Ground-state bootstrap of coupled anharmonic modes

On the whole of ℝ², with ħ = 1, H = ½(p_x² + p_y²) + V and
  V = −0.5x² + 0.5x⁴ + 0.5y² + 0.1y⁴ + 0.25x²y² + 0.1y + 0.25y³.
Bound the ground energy E₀ on both sides.

Bounds, including derived ones, are rounded outwards (lower ones down, upper ones up). Widths and growth factors come from the printed numbers, and keep two significant digits.

The ground state is invariant under x → −x. The partial derivatives of V are
  V_x = 2x³ + 0.5xy² − x
  V_y = 0.5x²y + 0.4y³ + 0.75y² + y + 0.1
Stationarity, ⟨[H, O]⟩ = 0, gives
  O = xp_x: ⟨p_x²⟩ = 2⟨x⁴⟩ + 0.5⟨x²y²⟩ − ⟨x²⟩
  O = yp_y: ⟨p_y²⟩ = 0.5⟨x²y²⟩ + 0.4⟨y⁴⟩ + 0.75⟨y³⟩ + ⟨y²⟩ + 0.1⟨y⟩
  O = p_y: 0.5⟨x²y⟩ + 0.4⟨y³⟩ + 0.75⟨y²⟩ + ⟨y⟩ + 0.1 = 0
So E₀ = ⟨ε⟩, with ε = 1.5x⁴ + 0.75x²y² + 0.3y⁴ + 0.625y³ − x² + y² + 0.15y.

Every state has ⟨O†O⟩ ≥ 0, and the ground state also has ⟨O†[H, O]⟩ ≥ 0, as O cannot lower its energy. For O = ∂_x + W, with a polynomial W, these are ⟨P⟩ ≥ 0 and ⟨N⟩ ≥ 0, where
  P = xV_x + W² − W_x, N = ½V_xx − 2WV_x + 0.5|∇W|², and likewise in the other variables.

From below:
  O = ∂_x + 0.8x: P₁ = 2x⁴ + 0.5x²y² − 0.36x² − 0.8
  O = ∂_y + 0.3 + 1.2y − 0.1x² + 0.1y²: P₂ = 0.01x⁴ + 0.48x²y² + 0.41y⁴ − 0.24x²y + 0.99y³ − 0.06x² + 2.5y² + 0.62y − 1.11
  ε − 0.5P₁ − 0.5P₂ = 0.495x⁴ + 0.26x²y² + 0.095y⁴ + 0.12x²y + 0.13y³ − 0.79x² − 0.25y² − 0.16y + 0.955
This equals 0.59 + vᵀGv, where the positive pivots of G's Gaussian elimination show that it is a sum of squares:
  v = (y², x², y, 1), G = [0.095, 0.13, 0.065, −0.15; 0.13, 0.495, 0.06, −0.395; 0.065, 0.06, 0.05, −0.08; −0.15, −0.395, −0.08, 0.365], pivots ≈ 0.095, 0.32, 0.0029, 0.0048
Hence E₀ ≥ 0.59.

From above:
  O = ∂_x + 2.2x: N₃ = −8.8x⁴ − 2.2x²y² + 7.4x² + 0.25y² + 1.92
  O = ∂_y + 1.4y: N₄ = −1.4x²y² − 1.12y⁴ − 2.1y³ + 0.25x² − 2.2y² + 0.47y + 1.48
  −ε − 0.2N₃ − 0.35N₄ + 0.17V_y = 0.26x⁴ + 0.18x²y² + 0.092y⁴ + 0.085x²y + 0.178y³ − 0.5675x² − 0.1525y² − 0.1445y − 0.885
This equals −1.24 + vᵀGv:
  v = (y², x², y, 1), G = [0.092, 0.09, 0.089, −0.13; 0.09, 0.26, 0.0425, −0.28375; 0.089, 0.0425, 0.1075, −0.07225; −0.13, −0.28375, −0.07225, 0.355], pivots ≈ 0.092, 0.17, 0.0099, 0.012
Hence E₀ ≤ 1.24.

Give weight 1 to x and y and weight 2 to each momentum. Both conditions, for all O up to a total weight, and stationarity, for products of two such O, form a semidefinite program in the moments. Its least and greatest ⟨H⟩ bound E₀, and its duals are checked exactly. The width between the bounds is relative to the zero-point energy, E₀ − min V ≈ 1.01.

constraints | free moments | lower | upper | width | seconds
⟨V⟩ with position moments only | 8 | −0.1292 | none | — | 0.01
weight 2, without ⟨O†[H, O]⟩ ≥ 0 | 7 | 0.619 | none | — | 0.03
weight 2 (8 operators) | 10 | 0.619 | 1.195 | 0.57 | 0.04
weight 3 (16 operators) | 20 | 0.8727 | 0.919 | 0.046 | 0.06
weight 4 (30 operators) | 30 | 0.876560 | 0.87735 | 7.8×10⁻⁴ | 0.1
weight 5 (50 operators) | 48 | 0.87658144 | 0.8765840 | 2.5×10⁻⁶ | 0.5
weight 6 (80 operators) | 65 | 0.87658150 | 0.87658153 | 3.0×10⁻⁸ | 2

Trial states give E₀ ≤ 0.8783 (Hartree product) and E₀ ≤ 0.87658151 (44 oscillator states a variable). The bootstrap's upper bound passes the first at weight 4.

With constraints left out at weight 4, each bound's distance from the opposite end of the best interval, [0.87658150, 0.87658151], grows by the factor in brackets:

restriction | lower | upper
momenta appear in no product | 0.8682 (×390) | 1.189 (×410)
no product of two momenta | 0.87638 (×9.4) | 0.8777 (×1.5)
no O above weight 2 mixes variables | 0.8743 (×110) | 0.8854 (×11)
⟨O†[H, O]⟩ ≥ 0 only to weight 3, stationarity kept | 0.8728 (×180) | 0.919 (×55)
no O of weight 4 acts on y | 0.87601 (×27) | 0.889 (×16)

The same constraints bound other means. The further columns are uncertified.

mean of | certified at weight 4 | a loose optimum at weight 2, without ⟨O†[H, O]⟩ ≥ 0 | Hartree product state
y | [−0.26698, −0.26671] | −0.26 | −0.26
x² | [0.4242, 0.4259] | 0.6580 | 0.42
y² | [0.50305, 0.50348] | 0.52 | 0.50
x²y² | [0.20025, 0.20116] | 0.34 | 0.21
x⁴ | [0.47059, 0.47140] | 0.4330 | 0.47
p_x² | [0.61697, 0.61786] | 0.38 | 0.62

The loose optimum has ⟨x⁴⟩/⟨x²⟩² = 1.00, as if |x| took a single value, while the true ratio is in [2.594, 2.620]. The covariance of x² and y² is in [−0.0142, −0.0122], so they are anticorrelated. O = x + 0.03xy − 0.08x³ − 0.03xy² has zero mean, ⟨O[H, O]⟩ ≤ 0.3925 and ⟨O²⟩ ≥ 0.3379, so E₁ − E₀ ≤ 1.162 (diagonalization gives 1.148).